Making a bootstrap see the offset charge of three capacitively coupled Josephson junctions

Superconducting islands 1, 2 and 3 and the ground, 0, are joined by the junctions 1–0, 2–0 and 3–0. A junction of the default area, 1, has capacitance C and Josephson energy 1, in units of e²/2C. A further capacitance 0.5C joins each of 1–2 and 2–3. H = 4(n − g)ᵀc⁻¹(n − g) + V, where c is the capacitance matrix in units of C, nⱼ = −i ∂/∂φⱼ counts Cooper pairs, with no cut-off, the offset charges are g = (0.5, 0.75, 0.5), and
  V = −cos φ₁ − cos φ₂ − cos φ₃.
Bound the ground energy E₀.

Bounds, including those on the charging energy, ε and the shift, are rounded outwards (lower ones down, upper ones up). Gaps and percentages come from the printed numbers.

Here c = [1.5, −0.5, 0; −0.5, 2, −0.5; 0, −0.5, 1.5], so the charging energy at g = 0 is (44n₁² + 24n₁n₂ + 8n₁n₃ + 36n₂² + 24n₂n₃ + 44n₃²)/15. With the offsets it is (176n₁² + 96n₁n₂ + 32n₁n₃ + 144n₂² + 96n₂n₃ + 176n₃² − 264n₁ − 312n₂ − 264n₃ + 249)/60. With uⱼ = exp(iφⱼ), n − g has the same commutators as n, so squares alone can't prove more than the ground energy at g = 0. But charges are integers, which makes each of these products P nonnegative:
  n₁(n₁ − 1), n₂(n₂ − 1), n₃(n₃ − 1), (n₁ + n₂ − 1)(n₁ + n₂ − 2), (n₁ + n₃ − 1)(n₁ + n₃ − 2), (n₂ + n₃ − 1)(n₂ + n₃ − 2), (n₁ − n₃)(n₁ − n₃ − 1), (n₁ − n₂)(n₁ − n₂ + 1), (n₂ − n₃)(n₂ − n₃ − 1), (n₁ + n₂ + n₃ − 1)(n₁ + n₂ + n₃ − 2)

Subtracting
  1.9n₁(n₁ − 1) + 0.3n₂(n₂ − 1) + 1.9n₃(n₃ − 1)
leaves the charging energy (62n₁² + 96n₁n₂ + 32n₁n₃ + 126n₂² + 96n₂n₃ + 62n₃² − 150n₁ − 294n₂ − 150n₃ + 249)/60, which is at least 1.0012 for all real n. Its offset can only raise the energy, so E₀ ≥ 1.0012 + min ε, where ε is the local energy of any exp F under (31n₁² + 48n₁n₂ + 16n₁n₃ + 63n₂² + 48n₂n₃ + 31n₃²)/30 + V. Take
  F = 0.45 cos φ₁ + 0.27 cos φ₂ + 0.45 cos φ₃
  ∂₁F = −0.45 sin φ₁
  ∂₂F = −0.27 sin φ₂
  ∂₃F = −0.45 sin φ₃
  ε = −0.285795 − 0.535 cos φ₁ − 0.433 cos φ₂ − 0.535 cos φ₃ + 0.104625 cos 2φ₁ + 0.0972 cos(φ₁ + φ₂) + 0.054 cos(φ₁ + φ₃) − 0.054 cos(φ₁ − φ₃) − 0.0972 cos(φ₁ − φ₂) + 0.076545 cos 2φ₂ + 0.0972 cos(φ₂ + φ₃) − 0.0972 cos(φ₂ − φ₃) + 0.104625 cos 2φ₃
A sum of squares proves ε ≥ −1.6, so E₀ ≥ −0.5988. With more harmonics,
  F = 0.65 cos φ₁ + 0.26 cos φ₂ + 0.63 cos φ₃ − 0.03 cos 2φ₁ − 0.01 cos(φ₁ + φ₂) + 0.12 cos(φ₁ − φ₂) − 0.04 cos 2φ₃
  ε = (−306468 − 192632 cos φ₁ − 276170 cos φ₂ − 178152 cos φ₃ + 57343 cos 2φ₁ + 53728 cos(φ₁ + φ₂) + 65520 cos(φ₁ + φ₃) − 65520 cos(φ₁ − φ₃) + 28620 cos(φ₁ − φ₂) + 41820 cos 2φ₂ + 78624 cos(φ₂ + φ₃) − 78624 cos(φ₂ − φ₃) + 23839 cos 2φ₃ − 24180 cos 3φ₁ − 14638 cos(2φ₁ + φ₂) − 6048 cos(2φ₁ + φ₃) + 6048 cos(2φ₁ − φ₃) + 18408 cos(2φ₁ − φ₂) − 4524 cos(φ₁ + 2φ₂) − 4032 cos(φ₁ + φ₂ + φ₃) + 4032 cos(φ₁ + φ₂ − φ₃) − 8320 cos(φ₁ + 2φ₃) + 8320 cos(φ₁ − 2φ₃) − 24192 cos(φ₁ − φ₂ + φ₃) + 24192 cos(φ₁ − φ₂ − φ₃) + 24336 cos(φ₁ − 2φ₂) − 9984 cos(φ₂ + 2φ₃) + 9984 cos(φ₂ − 2φ₃) − 31248 cos 3φ₃ + 1116 cos 4φ₁ + 660 cos(3φ₁ + φ₂) − 1008 cos(3φ₁ − φ₂) + 142 cos(2φ₁ + 2φ₂) + 768 cos(2φ₁ + 2φ₃) − 768 cos(2φ₁ − 2φ₃) + 6624 cos(2φ₁ − 2φ₂) + 512 cos(φ₁ + φ₂ + 2φ₃) − 512 cos(φ₁ + φ₂ − 2φ₃) + 3072 cos(φ₁ − φ₂ + 2φ₃) − 3072 cos(φ₁ − φ₂ − 2φ₃) + 1984 cos 4φ₃)/600000
Now ε ≥ −1.36, so E₀ ≥ −0.3588. On the charge states (0, 1, 0), (0, 1, 1), (1, 0, 0), (1, 0, 1), (1, 1, 0), (1, 1, 1),
  H = [1.35, −0.5, 0, 0, −0.5, 0; −0.5, 89/60, 0, 0, 0, −0.5; 0, 0, 161/60, −0.5, −0.5, 0; 0, 0, −0.5, 1.75, 0, −0.5; −0.5, 0, −0.5, 0, 89/60, −0.5; 0, −0.5, 0, −0.5, −0.5, 2.15],
and the vector (1, 0.81, 0.3, 0.36, 0.95, 0.63) gives E₀ ≤ 0.48.

Level L imposes ⟨O†O⟩ ≥ 0 on products of up to L of V's exponentials, or up to L − 1 and one charge, and ⟨O†PO⟩ ≥ 0 on products of up to L − 1. The duals are checked exactly. The gap is the distance to the best upper bound, relative to the shift E₀(g) − E₀(0) ≈ 0.734.

L | free moments | lower bound without P | with P | gap | seconds
1 | 30 | −0.85 | −0.31 | 0.71 | 0.06
2 | 238 | −0.5357 | 0.1719 | 0.053 | 3

A trial state with all |nⱼ| ≤ 9 gives E₀ ≤ 0.211. At g = 0, the last bound without P and a similar trial state put E₀(0) in [−0.5357, −0.5235], so the shift lies in [0.6954, 0.7467]. At level 2 the heaviest term with P is about 1.8 O†PO, with P = n₃(n₃ − 1) and O ≈ 1 − 0.1u₃ − 0.1u₃⁻¹ + 0.1u₂⁻¹, rounded to tenths and without any smaller terms.

kept at level 2 (selected cases) | lower bound | part of the full gain
no P | −0.5357 | 0%
only ⟨P⟩ ≥ 0 | −0.0377 | 70.4%
only single islands' P | 0.1653 | 99.1%
only P = n₁(n₁ − 1) | −0.2100 | 46.0%
only P = n₂(n₂ − 1) | −0.4529 | 11.7%
only P = n₃(n₃ − 1) | −0.2100 | 46.0%
only P = (n₁ + n₂ − 1)(n₁ + n₂ − 2) | −0.4809 | 7.7%
only P = (n₁ + n₃ − 1)(n₁ + n₃ − 2) | −0.5357 | 0%
only P = (n₂ + n₃ − 1)(n₂ + n₃ − 2) | −0.4809 | 7.7%
only P = (n₁ + n₂ + n₃ − 1)(n₁ + n₂ + n₃ − 2) | −0.5007 | 4.9%
everything | 0.1719 | 100%

The last optimum without P has ⟨n⟩ = g, and its least ⟨P⟩ is ⟨n₃(n₃ − 1)⟩ = −0.19, which no integer charge allows.

As the first offset varies, with the products P shifted to follow it:

g₁ | E₀, from level 2 and a trial state
0 | [−0.137, −0.109]
0.2 | [−0.080, −0.051]
0.4 | [0.106, 0.139]
0.6 | [0.155, 0.191]
0.8 | [−0.033, −0.0005]